The inverse-distance sum at C in H₂CLi from density matrices under an energy cap

H₂CLi is planar (yz), with C–Li in that order along the twofold axis z. It has C–H = 1.11 Å, C–Li = 1.91 Å and ∠HCLi = 128°. Ĥ is the Coulomb Hamiltonian of 7 electrons (4 more are frozen) in 6 orbitals: 3a₁² 1b₂² 4a₁² 1b₁¹ of Hartree–Fock (ROHF) in cc-pVDZ, and the 2 virtual combinations with the largest summed exchange integrals with them. Its rounded integrals define a finite-basis problem, not the continuum one. Energies are in mEh, with totals counted from E(ROHF) = −46.398 Eh. The spin-averaged Fock levels are 3a₁ −776 (57% on C), 1b₂ −451 (53% on C), 4a₁ −332 (76% on C), 1b₁ −39 (89% on C), 2b₂ 893 (52% on H) and 5a₁ 1020. Percentages are uncertified weights of orbitals on sets of like atoms and, below, of vectors in excitations i → a of the ROHF determinant (only the largest are listed).

ψ is the lowest of 49 ²B₁ states (in C₂v), and A is the inverse-distance sum at C, Σ1/r over the active electrons, with r measured from the C nucleus (in a₀⁻¹). Operators are projected on these states. Enclose ⟨A⟩ in ψ by semidefinite programs over the 135 elements of the spin-averaged one- and two-electron density matrices, given the electron number N, the spin S and an upper bound U on the energy. Only the mean of S² is imposed, which is weaker than working in the state of largest S_z. Bounds are rounded outwards. Widths are taken from the printed bounds; other table entries, intermediate steps and diagnostics use unrounded values.

The one-electron matrix of A has the rounded eigenvalues 0.476, 0.477, 0.66, 0.709, 0.916, 1.061. Filling the unrounded ones from either end with 4 up spins and 3 down spins gives A₋ = 3.93 ≤ A ≤ A₊ = 6.04. Shell by shell, ROHF gives 2×0.7762 (3a₁) + 2×0.6088 (1b₂) + 2×0.6533 (4a₁) + 0.6600 (1b₁) ≈ 4.737. Every state has ⟨O†O⟩ ≥ 0 for O ~ aa (D), a†a† (Q) and a†a (G), and ⟨O†O + OO†⟩ ≥ 0 for aaa (T1) and a†aa (T2). For O ~ a†a that keep its spin and spatial symmetry, the eigenstate ψ also obeys 4 Brillouin equations ⟨[Ĥ, O]⟩ = 0 (B) and, being the lowest, stability, ⟨[O†, [Ĥ, O]]⟩ ≥ 0 (St). So ⟨A⟩ lies between the extremes of A over all density matrices that pass these tests and have ⟨Ĥ⟩ ≤ U; no gap is needed. With U = −27.57, from full CI, verified dual solutions give these intervals, whose widths are in units of 0.00750, the distance from ROHF's 4.73657 to the uncertified true 4.74407:
conditions | largest block | seconds | energy ≥ | ⟨A⟩ | width
D and occupations ≤ 2 | 10 | 0.099 | −1483 | [4.00, 5.69] | 230
DQ | 10 | 0.12 | −67 | [4.60, 4.91] | 41
DQG | 14 | 0.21 | −35.9 | [4.67, 4.82] | 20
DQG + B | 14 | 0.18 | −35.9 | [4.737, 4.755] | 2.4
DQG + T1 + T2 | 72 | 2.0 | −28.46 | [4.720, 4.768] | 6.4
DQG + T1 + T2 + B | 72 | 1.8 | −28.46 | [4.7414, 4.7469] | 0.73

B removes 88% of the DQG width. It cannot raise the energy bound, since the relaxed set is closed under orbital rotations. T1 and T2 take the distance from that bound to U from 8.33 to 0.89, for which a square-root law predicts a width of 0.15×√(0.89/8.33) ≈ 0.049; it is 0.048. Keeping occupations between 0 and 2, DQG + B gives [4.735, 4.756] without D, [4.732, 4.768] without Q and [4.731, 4.782] without G.

On states of this N and S, with the squares O†O sorted by O's spin, the DQG certificates read, with rounded multipliers, A − 4.67 ⪰ 0.00427(U − Ĥ) + squares, whose mean in ψ includes 46% from singlet G, 25% from triplet G and 22% from singlet Q; and 4.82 − A ⪰ 0.00440(U − Ĥ) + squares, whose mean in ψ includes 45% from singlet G, 27% from triplet G and 22% from singlet Q. DQG's extreme one-electron density matrices (uncertified) differ most in:
element | of A | at the minimum | in ψ | at the maximum
3a₁–5a₁ | 0.264 | −0.069 | 0.004 | 0.078
1b₂–2b₂ | 0.201 | −0.070 | 0.004 | 0.071
4a₁–5a₁ | 0.078 | −0.022 | 0.0005 | 0.030
1b₂ | 0.609 | 1.983 | 1.988 | 1.979
The minimum has |⟨[Ĥ, O]⟩| = 240 for the rotation of 3a₁ into 5a₁, and a violated doublet T2 condition, led by a†(2b₂) a(5a₁) a(3a₁). The maximum has |⟨[Ĥ, O]⟩| = 240 for the rotation of 3a₁ into 5a₁, and a violated doublet T2 condition, led by a†(2b₂) a(5a₁) a(3a₁).

Looser caps give these intervals, beside the extremes over genuine states under the same cap:
cap U | all ²B₁ states (uncertified) | DQG | DQG + B | DQG + B + St
none | – | [3.93, 6.04] | [4.56, 5.51] | [4.64, 5.27]
0 (ROHF) | [4.61, 4.88] | [4.59, 4.90] | [4.728, 4.769] | [4.728, 4.769]
−27.3 (CISD) | [4.731, 4.757] | [4.67, 4.82] | [4.737, 4.755] | [4.737, 4.755]
−27.57 (full CI) | [4.7419, 4.7462] | [4.67, 4.82] | [4.737, 4.755] | [4.737, 4.755]

Under the ROHF and CISD caps, DQG + B gives a narrower interval than perfect knowledge of which density matrices belong to states would. With no cap, B and St leave 30% of DQG's interval, and B alone 45%. The ROHF value, 4.73657, is first excluded by DQG + B, and DQG + T1 + T2 + B proves that correlation in this space raises ⟨A⟩ by 0.0048 to 0.0104 a₀⁻¹.